Ground-state bootstrap of a soft mode with two components

On the whole of ℝ², with ħ = 1, H = ½(p_x² + p_y²) + V and
  V = 0.25(x² + y²) − 0.5(x² + y²)² + x²y² + 0.25(x² + y²)³.
Bound the ground energy E₀ on both sides.

Bounds, including derived ones, are rounded outwards (lower ones down, upper ones up). Widths and growth factors come from the printed numbers, and keep two significant digits.

Expanded, V = 0.25x⁶ + 0.75x⁴y² + 0.75x²y⁴ + 0.25y⁶ − 0.5x⁴ − 0.5y⁴ + 0.25x² + 0.25y². The ground state is invariant under y → −y, x → −x and (x, y) → (y, x). The partial derivatives of V are
  V_x = 1.5x⁵ + 3x³y² + 1.5xy⁴ − 2x³ + 0.5x
  V_y = 1.5x⁴y + 3x²y³ + 1.5y⁵ − 2y³ + 0.5y
Stationarity, ⟨[H, O]⟩ = 0, gives
  O = xp_x: ⟨p_x²⟩ = 1.5⟨x⁶⟩ + 3⟨x⁴y²⟩ + 1.5⟨x²y⁴⟩ − 2⟨x⁴⟩ + 0.5⟨x²⟩
So E₀ = ⟨ε⟩, with ε = x⁶ + 3x⁴y² + 3x²y⁴ + y⁶ − 1.5x⁴ − 1.5y⁴ + 0.5x² + 0.5y².

Every state has ⟨O†O⟩ ≥ 0, and the ground state also has ⟨O†[H, O]⟩ ≥ 0, as O cannot lower its energy. For O = ∂_x + W, with a polynomial W, these are ⟨P⟩ ≥ 0 and ⟨N⟩ ≥ 0, where
  P = xV_x + W² − W_x, N = ½V_xx − 2WV_x + 0.5|∇W|², and likewise in the other variables.

From below:
  O = ∂_x + 0.84x + 0.2x³ + 0.58xy²: P₁ = 1.54x⁶ + 3.232x⁴y² + 1.8364x²y⁴ − 1.664x⁴ + 0.9744x²y² + 0.6056x² − 0.58y² − 0.84
  O = ∂_y + 0.84y + 0.58x²y + 0.2y³: P₂ = 1.8364x⁴y² + 3.232x²y⁴ + 1.54y⁶ + 0.9744x²y² − 1.664y⁴ − 0.58x² + 0.6056y² − 0.84
  ε − 0.5P₁ − 0.5P₂ = 0.23x⁶ + 0.4658x⁴y² + 0.4658x²y⁴ + 0.23y⁶ − 0.668x⁴ − 0.9744x²y² − 0.668y⁴ + 0.4872x² + 0.4872y² + 0.84
This equals 0.84 + Σ vᵀGv, where the positive pivots of G's Gaussian elimination show that it is a sum of squares:
  v = (xy², x³, x), G = [0.1338, 0.1659, −0.2432; 0.1659, 0.23, −0.334; −0.2432, −0.334, 0.4872], pivots ≈ 0.13, 0.024, 0.0018
  v = (y³, x²y, y), G = [0.23, 0.166, −0.334; 0.166, 0.134, −0.244; −0.334, −0.244, 0.4872], pivots ≈ 0.23, 0.014, 0.0016
Hence E₀ ≥ 0.84.

From above:
  O = ∂_x + 3.1x: N₃ = −9.3x⁶ − 18.6x⁴y² − 9.3x²y⁴ + 16.15x⁴ + 4.5x²y² + 0.75y⁴ − 6.1x² + 5.055
  O = ∂_y + 3.1y: N₄ = −9.3x⁴y² − 18.6x²y⁴ − 9.3y⁶ + 0.75x⁴ + 4.5x²y² + 16.15y⁴ − 6.1y² + 5.055
  −ε − 0.14N₃ − 0.14N₄ = 0.302x⁶ + 0.906x⁴y² + 0.906x²y⁴ + 0.302y⁶ − 0.866x⁴ − 1.26x²y² − 0.866y⁴ + 0.354x² + 0.354y² − 1.4154
This equals −1.87 + Σ vᵀGv:
  v = (y², x², 1), G = [0.156, 0.148, −0.256; 0.148, 0.144, −0.2455; −0.256, −0.2455, 0.4546], pivots ≈ 0.16, 0.0036, 0.033
  v = (x³, x), G = [0.302, −0.505; −0.505, 0.845], pivots ≈ 0.30, 5.5×10⁻⁴
  v = (y³, x²y, y), G = [0.302, 0.453, −0.511; 0.453, 0.906, −0.778; −0.511, −0.778, 0.866], pivots ≈ 0.30, 0.23, 7.8×10⁻⁴
Hence E₀ ≤ 1.87.

Give weight 1 to x and y and weight 3 to each momentum. Both conditions, for all O up to a total weight, and stationarity, for products of two such O, form a semidefinite program in the moments. Its least and greatest ⟨H⟩ bound E₀, and its duals are checked exactly. The width between the bounds is relative to the zero-point energy, E₀ − min V ≈ 0.955.

constraints | free moments | lower | upper | width | seconds
⟨V⟩ with position moments only | 5 | −0.0001 | none | — | 0.03
weight 3, without ⟨O†[H, O]⟩ ≥ 0 | 5 | 0.843 | none | — | 0.04
weight 3 (12 operators) | 7 | 0.843 | 1.567 | 0.76 | 0.07
weight 4 (21 operators) | 12 | 0.909 | 1.029 | 0.13 | 0.1
weight 5 (33 operators) | 18 | 0.9526 | 0.9639 | 0.012 | 0.2
weight 6 (51 operators) | 24 | 0.95525 | 0.95594 | 7.2×10⁻⁴ | 0.3
weight 7 (75 operators) | 33 | 0.95542309 | 0.9554247 | 1.7×10⁻⁶ | 0.5
weight 8 (105 operators) | 42 | 0.955423571 | 0.955423594 | 2.4×10⁻⁸ | 1

Trial states give E₀ ≤ 0.987 (Hartree product) and E₀ ≤ 0.955423581 (44 oscillator states a variable). The bootstrap's upper bound passes the first at weight 5.

With constraints left out at weight 6, each bound's distance from the opposite end of the best interval, [0.955423571, 0.955423581], grows by the factor in brackets:

restriction | lower | upper
no product of two momenta | 0.95514 (×1.6) | 0.95610 (×1.3)
no O above weight 3 mixes variables | 0.9470 (×49) | 1.140 (×360)
⟨O†O⟩ only without momenta | 0.741 (×1200) | 1.075 (×230)
⟨O†[H, O]⟩ ≥ 0 only to weight 5, stationarity kept | 0.9526 (×16) | 0.9575 (×4.0)
⟨O†O⟩ only to weight 5 | 0.95498 (×2.6) | 0.9585 (×6.0)

The same constraints bound other means. The further columns are uncertified.

mean of | certified at weight 6 | a loose optimum at weight 3, without ⟨O†[H, O]⟩ ≥ 0 | Hartree product state
x² | [0.37111, 0.37163] | 0.39 | 0.35
x²y² | [0.11313, 0.11339] | 0.13 | 0.12
x⁴ | [0.36991, 0.37090] | 0.47 | 0.33
p_x² | [0.71624, 0.71674] | 0.65 | 0.73

O = x − 0.07x³ − 0.12xy² has zero mean, ⟨O[H, O]⟩ ≤ 0.3945 and ⟨O²⟩ ≥ 0.2978, so E₁ − E₀ ≤ 1.325 (diagonalization gives 1.323). The variance of x is at least 0.371, so the dipole sum rule makes its polarizability at least 4 × 0.371² ≥ 0.550. The harmonic approximation min V + ½Σω, with min V ≈ 0 and ω ≈ 0.707, 0.707, gives 0.707, which is provably too low.